Gap at charge neutrality of a Dirac cone in a hexagonal superlattice with plane group p6

In the infinite plane, H = σ·p + U + mσz with p = −i∇ and

U = 0.5 C₁ − 0.5 C₂
m = 0.1
C₁ = cos(2x − y) + cos(x − 2y) + cos(x + y)
C₂ = cos(3x − y) + cos(2x − 3y) + cos(x + 2y)

The coordinates are the phases of the reciprocal basis vectors b₁ and b₂, the second anticlockwise of the first, and energies are in units of ħ|b₁| times the cone's velocity. Reciprocal vectors G = (h, j) have integer entries, and |G|² = h² + hj + j². Number the bands in order as …, −1, 1, …, continuing from the bare cones. Bound Δ = min E₁(k) − max E₋₁(k).

Bounds, including those on ‖W‖ and |k| below, are rounded outwards (lower ones down, upper ones up). Percentages and bounds on Δ come from the printed numbers.

Subdivision bounds the two entries of W = U + mσz: −1.76 ≤ 0.1 + 0.5 C₁ − 0.5 C₂ ≤ 2.36 and −1.96 ≤ −0.1 + 0.5 C₁ − 0.5 C₂ ≤ 2.16. So ‖W‖ ≤ 2.36.

H has no lowest level, so a truncated matrix A gives no bound by itself. In the window |E| < 0.54, and for |k| ≤ 0.578, an omitted wave keeps a margin d = |G| − 0.578 − 2.36 − 0.54. If every d is positive, the omitted block of H − E has an inverse between ±1/d, even while W is being switched on. So by the Schur complement, with N states kept, bands −1 and 1 lie between levels N/2 and N/2 + 1 of A − R and the same levels of A + R, where R = Σ W|p⟩⟨p|W/d over the omitted states. A bound counts only if it falls inside the window. Where a coarse search puts the edges:

states | least d | E₋₁ at Γ, in A | certified | E₁ at Γ, in A | certified
14 | (√3 − 0.578) − 2.9 ≈ −1.75 | −0.1000 | no bound | 0.1000 | no bound
38 | (√7 − 0.578) − 2.9 ≈ −0.83 | −0.0478 | no bound | 0.1075 | no bound
86 | (√13 − 0.578) − 2.9 ≈ 0.13 | −0.0437 | not both in the window | 0.0863 | not both in the window
170 | (√25 − 0.578) − 2.9 ≈ 1.52 | −0.0379 | [−0.0423, −0.0334] | 0.0856 | [0.0813, 0.0898]
242 | (√36 − 0.578) − 2.9 ≈ 2.52 | −0.0378 | [−0.0387, −0.0368] | 0.0852 | [0.0844, 0.0861]

In A, E₋₁ is too low with 14, 38 or 86 states, and E₁ is too high with 14, 38 or 86 states. The lattice's symmetries, with the spin turned to match, leave 1/6 of the zone, a triangle with corners Γ = (0, 0), K′ = (2/3, −1/3) and K = (1/3, 1/3).

k | bare cones | E₋₁ | E₁
Γ | 0, 0 | [−0.039, −0.036] | [0.084, 0.087]
(1/2, 0) | −0.50, 0.50 | [−0.361, −0.357] | [0.418, 0.421]
K′ | −0.58, 0.58 | [−0.394, −0.389] | [0.464, 0.467]

A is affine in k. On a triangle, the top Ritz value of A + R in the centre's states up to band −1 is convex, and so greatest at a corner. Six triangles give E₋₁ ≤ −0.022:

corners | top Ritz value there
Γ, (1/12, −1/24), (1/12, 1/12) | −0.022, −0.050, −0.091
(1/12, −1/24), (1/6, −1/12), (1/12, 1/12) | −0.054, −0.096, −0.085
(1/12, 1/12), (1/6, −1/12), (1/6, 1/6) | −0.102, −0.071, −0.201
(1/6, −1/12), (1/3, −1/6), (1/6, 1/6) | −0.094, −0.191, −0.165
(1/6, 1/6), (1/3, −1/6), K | −0.204, −0.137, −0.363
(1/3, −1/6), K′, K | −0.189, −0.352, −0.306

For E₁, add to A − R a large multiple of the projector on the centre's states up to band −1. By its rank, the least eigenvalue is still at most the level that bounds E₁. That is concave, and so least at a corner. Six triangles give E₁ ≥ 0.069:

corners | least eigenvalue there
Γ, (1/12, −1/24), (1/12, 1/12) | 0.069, 0.097, 0.139
(1/12, −1/24), (1/6, −1/12), (1/12, 1/12) | 0.101, 0.144, 0.133
(1/12, 1/12), (1/6, −1/12), (1/6, 1/6) | 0.150, 0.119, 0.250
(1/6, −1/12), (1/3, −1/6), (1/6, 1/6) | 0.142, 0.241, 0.214
(1/6, 1/6), (1/3, −1/6), K | 0.253, 0.186, 0.435
(1/3, −1/6), K′, K | 0.238, 0.422, 0.372

Conversely, E₋₁ ≥ −0.0387 at Γ and E₁ ≤ 0.0861 there too, so Δ ≤ 0.1248. The slack is the distance to that, as a share of its size. Now bisect the worst cell repeatedly, each half keeping its parent's bound if that is better.

triangles | max E₋₁ ≤ | min E₁ ≥ | Δ ≥ | slack | time
6 + 6 | −0.022 | 0.069 | 0.091 | 27% | 1.6 s
24 + 24 | −0.0368 | 0.0844 | 0.1212 | 2.9% | 6.4 s

So 0.1212 ≤ Δ ≤ 0.1248. Discarding the cells whose bounds rule them out puts the maximum within 0.037 of Γ and the minimum within 0.037 of Γ, up to symmetry.